Density-matrix bounds for H₂SiNH₂⁺ as the orbital space grows

The model geometry is planar C2v, with these bond lengths in Å: Si–N 1.65; N–H1, N–H2 1.02; Si–H3, Si–H4 1.47. Angles: H1–N–Si 124°, H3–Si–N 117°. H(M) is the Coulomb Hamiltonian of 10 electrons in the 5 highest filled orbitals of restricted Hartree–Fock/cc-pVDZ and the first M − 5 of their MP2 natural virtual orbitals, with 7 inner orbitals (5 a₁, 1 b₁, 1 b₂) kept full. This finite model is defined by its integrals in double precision, and its lower bounds say nothing about the continuum.

Orbitals (C2v labels; main atomic weights; outer means beyond the valence shells):
1 (a₁): σ(Si–N, Si–H); Si 3s 38%, N 2p 33%
2 (b₂): σ(N–H); N 2p 61%, H1/H2 1s 31%
3 (a₁): σ(Si–N, Si–H); N 2p 34%, H3/H4 1s 26%, Si 3p 23%
4 (b₂): σ(Si–H); H3/H4 1s 53%, Si 3p 39%
5 (b₁): π(Si–N); N 2p 82%, Si 3p 16%
6 (b₁): π*(Si–N); Si 3p 62%, N 2p 17%, non-valence 21%
7 (a₁): σ*(Si–N); Si 3s 33%, N 2p 25%, H 1s 22%
8 (b₂): σ*(N–H); H1/H2 1s 57%, N 2p 32%
9 (a₁): σ*(Si–N, Si–H); H3/H4 1s 39%, Si 3p 34%
10 (b₂): σ*(Si–H); Si 3p 39%, H3/H4 1s 27%, non-valence 28%
11 (a₁): partly outer

E(M) is its lowest singlet eigenvalue, in millihartree (mEh) from the Hartree–Fock determinant Φ, at −345.4602 hartree. How tight are the lower bounds at M = 6, 7, 8, 9, 10 and 11, and does a bound for one space hold in the next?

Energy bounds are rounded outwards (lower ones down, upper ones up), and the tabulated MP2, CCSD and CCSD(T) energies towards E. The gaps and percentages that follow come from the printed numbers, and are rounded up where marked ≤.

⟨H⟩ is linear in the one- and two-electron density matrices (the moments), so its minimum under conditions that every state obeys is a lower bound, here certified in interval arithmetic. The minimizing moments are called the optimum. With annihilators a, occupations n = a†a and their total N, ⟨B†B⟩ ≥ 0 for any linear combination B of monomials aa (D), a†a† (Q) or a†a (G). For aaa (T1) or a†aa (T2), the three-electron terms cancel in ⟨B†B + BB†⟩ ≥ 0. The moments are spin-invariant, and obey the sum rules ⟨X(N − 10)⟩ = ⟨XS_z⟩ = 0 for X = 1 or a†a.

The MP2 occupations of orbitals 6 to 11 are 0.029, 0.020, 0.016, 0.012, 0.011, 0.0080. Full CI gives the trial states Ψ, which are numerically exact.
M | determinants | totally symmetric singlet functions | distinct moments | E ≤
6 | C(6,5)² = 36 | 9 | 120 | −16.2780
7 | C(7,5)² = 441 | 60 | 209 | −39.3973
8 | C(8,5)² = 3,136 | 326 | 337 | −64.4106
9 | C(9,5)² = 15,876 | 1,408 | 534 | −77.585
10 | C(10,5)² = 63,504 | 5,068 | 806 | −90.382
11 | C(11,5)² = 213,444 | 15,744 | 1,189 | −100.22

Lower bounds, each with its gap over the correlation energy −E(M) and its seconds (– was not run):
M | DQ | DQG | DQG+T1 | DQG+T1+T2
6 | −16.2781 (≤ 0.00062%, 0.06) | −16.2781 (≤ 0.00062%, 0.1) | −16.2781 (≤ 0.00062%, 0.2) | −16.2781 (≤ 0.00062%, 0.6)
7 | −122.6 (211%, 0.1) | −40.354 (2.4%, 0.3) | −40.097 (1.8%, 0.5) | −39.4196 (0.057%, 1.5)
8 | −348 (440%, 0.2) | −67.03 (4.1%, 0.4) | −65.940 (2.4%, 0.8) | −64.5599 (0.23%, 3.6)
9 | −496 (539%, 0.3) | −83.26 (7.3%, 0.6) | −79.86 (2.9%, 1.4) | −77.789 (0.26%, 8.9)
10 | −1031 (1041%, 0.6) | −110.9 (23%, 0.9) | −96.59 (6.9%, 2.4) | −90.770 (0.43%, 21)
11 | −1344 (1241%, 1.2) | −128.8 (29%, 2.3) | −110.83 (11%, 5.0) | –
At M = 6 there are only two holes, for which Q is exact.

At M = 7 (moments are uncertified), the DQG optimum violates T1, for example on orbitals 1, 3 [σ(Si–N, Si–H)], 5 [π(Si–N)], 6 [π*(Si–N)] and 7 [σ*(Si–N)]. Take B₁ = a₆↑a₃↓a₁↑, B₂ = a₇↓a₅↑a₃↑, B₃ = a₇↓a₅↑a₁↑ and B₄ = a₆↑a₅↓a₅↑, with {B₁†, B₂} = 0 (braces are anticommutators).
rounded mean of | Ψ | DQG
{B₁†, B₁} = n₁↑n₃↓n₆↑ + (1−n₁↑)(1−n₃↓)(1−n₆↑) = 1 − n₁↑ − n₃↓ − n₆↑ + n₁↑n₃↓ + n₁↑n₆↑ + n₃↓n₆↑ | 0.01460 | 0.01489
{B₂†, B₂} = n₃↑n₅↑n₇↓ + (1−n₃↑)(1−n₅↑)(1−n₇↓) | 0.00450 | 0.00439
{B₃†, B₃} = n₁↑n₅↑n₇↓ + (1−n₁↑)(1−n₅↑)(1−n₇↓) | 0.00428 | 0.00412
{B₄†, B₄} = n₅↑n₅↓n₆↑ + (1−n₅↑)(1−n₅↓)(1−n₆↑) | 0.00050 | 0.00028
{B₁†, B₃} = [n₁↑ + (1−n₁↑)]a†₃↓a†₆↑a₇↓a₅↑ = a†₃↓a†₆↑a₇↓a₅↑ | 0.00549 | 0.00566
{B₁†, B₄} = [n₆↑ + (1−n₆↑)]a†₁↑a†₃↓a₅↓a₅↑ = a†₁↑a†₃↓a₅↓a₅↑ | −0.00030 | 0.00004
{B₂†, B₃} = [n₅↑n₇↓ − (1−n₅↑)(1−n₇↓)]a†₃↑a₁↑ = −(1 − n₅↑ − n₇↓)a†₃↑a₁↑ | 0.00073 | 0.00091
{B₂†, B₄} = −[n₅↑ + (1−n₅↑)]a†₃↑a†₇↓a₆↑a₅↓ = −a†₃↑a†₇↓a₆↑a₅↓ | 0.00064 | 0.00073
{B₃†, B₄} = −[n₅↑ + (1−n₅↑)]a†₁↑a†₇↓a₆↑a₅↓ = −a†₁↑a†₇↓a₆↑a₅↓ | −0.00062 | −0.00060
For B = B₁ + B₂ − 2B₃ − 4B₄, the last column gives ⟨B†B + BB†⟩ = 0.01489 + 0.00439 + 4×0.00412 + 16×0.00028 − 4×0.00566 − 8×0.00004 − 4×0.00091 − 8×0.00073 − 16×0.00060 = −0.00180, against 0.00670 in Ψ. Alone, this 4×4 block gives E ≥ −40.349, closing 0.5% of the gap.

At M = 7, the DQG optimum violates T2, for example on orbitals 1 [σ(Si–N, Si–H)], 5 [π(Si–N)] and 6 [π*(Si–N)]. Take B₁ = a†₅↓a₆↑a₁↑ and B₂ = a†₁↓a₆↑a₅↑.
rounded mean of | Ψ | DQG
{B₁†, B₁} = n₁↑(1−n₅↓)n₆↑ + (1−n₁↑)n₅↓(1−n₆↑) = n₅↓ − n₁↑n₅↓ + n₁↑n₆↑ − n₅↓n₆↑ | 0.01277 | 0.01315
{B₂†, B₂} = (1−n₁↓)n₅↑n₆↑ + n₁↓(1−n₅↑)(1−n₆↑) | 0.00048 | 0.00028
{B₁†, B₂} = −[n₆↑ + (1−n₆↑)]a†₁↑a†₁↓a₅↓a₅↑ = −a†₁↑a†₁↓a₅↓a₅↑ | −0.00211 | −0.00221
In the last column the cross term's size exceeds the Cauchy–Schwarz limit √(0.01315×0.00028) = 0.00192. For B = B₁ + 5B₂, ⟨B†B + BB†⟩ = 0.01315 + 25×0.00028 − 10×0.00221 = −0.00195, against 0.00367 in Ψ. Alone, this 2×2 block gives E ≥ −40.349, closing 0.5% of the gap.

At M = 8, the DQG optimum violates T1, for example on orbitals 5 [π(Si–N)], 6 [π*(Si–N)] and 7 [σ*(Si–N)]. For B = a₇↑a₆↑a₅↑, {B†, B} = n₅↑n₆↑n₇↑ + (1−n₅↑)(1−n₆↑)(1−n₇↑) = 1 − n₅↑ − n₆↑ − n₇↑ + n₅↑n₆↑ + n₅↑n₇↑ + n₆↑n₇↑ has the mean 0.0002 in Ψ, but −0.0004 in that optimum. Alone, this inequality gives E ≥ −67.01, closing 0.8% of the gap.

At M = 8, the DQG optimum violates T2, for example on orbitals 2 [σ(N–H)], 5 [π(Si–N)], 6 [π*(Si–N)] and 8 [σ*(N–H)]. Take B₁ = a†₂↓a₅↑a₂↑ and B₂ = a†₆↓a₈↑a₂↑.
rounded mean of | Ψ | DQG
{B₁†, B₁} = n₂↑(1−n₂↓)n₅↑ + (1−n₂↑)n₂↓(1−n₅↑) = n₂↓ − n₂↑n₂↓ + n₂↑n₅↑ − n₂↓n₅↑ | 0.0032 | 0.0036
{B₂†, B₂} = n₂↑(1−n₆↓)n₈↑ + (1−n₂↑)n₆↓(1−n₈↑) | 0.0008 | −0.0001
{B₁†, B₂} = [n₂↑ + (1−n₂↑)]a†₅↑a†₆↓a₈↑a₂↓ = a†₅↑a†₆↓a₈↑a₂↓ | 0.0003 | 0.0014
The last column's −0.0001 for B₂ is already impossible, and the cross term makes it worse. For B = B₁ − 2B₂, ⟨B†B + BB†⟩ = 0.0036 − 4×0.0001 − 4×0.0014 = −0.0024, against 0.0052 in Ψ. Alone, this 2×2 block gives E ≥ −67.01, closing 0.8% of the gap.

The best bounds enclose the fall in E at each step. The last two columns name the first trial state that lies below the smaller space's lower bound.
step | at least | at most | undercuts DQG | undercuts DQ
6 → 7 | −16.2781 − (−39.3973) = 23.1192 | −16.2780 − (−39.4196) = 23.1416 | M = 7 | M = 7
7 → 8 | −39.4196 − (−64.4106) = 24.991 | −39.3973 − (−64.5599) = 25.1626 | M = 8 | none here
8 → 9 | −64.5599 − (−77.585) = 13.0251 | −64.4106 − (−77.789) = 13.3784 | M = 9 | none here
9 → 10 | −77.789 − (−90.382) = 12.593 | −77.585 − (−90.770) = 13.185 | M = 10 | none here
10 → 11 | −90.770 − (−100.22) = 9.45 | −90.382 − (−110.83) = 20.448 | none here | none here
So a bound does not carry over: the best one for M = 6, 7, 8, 9 or 10 is provably false in the next space.

Floating-point approximations, and the side of E(M) on which the bounds put them:
M | MP2 | CCSD | CCSD(T)
6 | −10.5 above | −16.2781 undecided | −16.2781 undecided
7 | −32.4 above | −39.14 above | −39.306 above
8 | −58.4 above | −63.97 above | −64.17 above
9 | −68.6 above | −77.11 above | −77.31 above
10 | −78.8 above | −89.50 above | −90.06 above
11 | −86.7 above | −99.06 above | −99.86 above
With all 40 virtual orbitals, MP2 gives −201.9.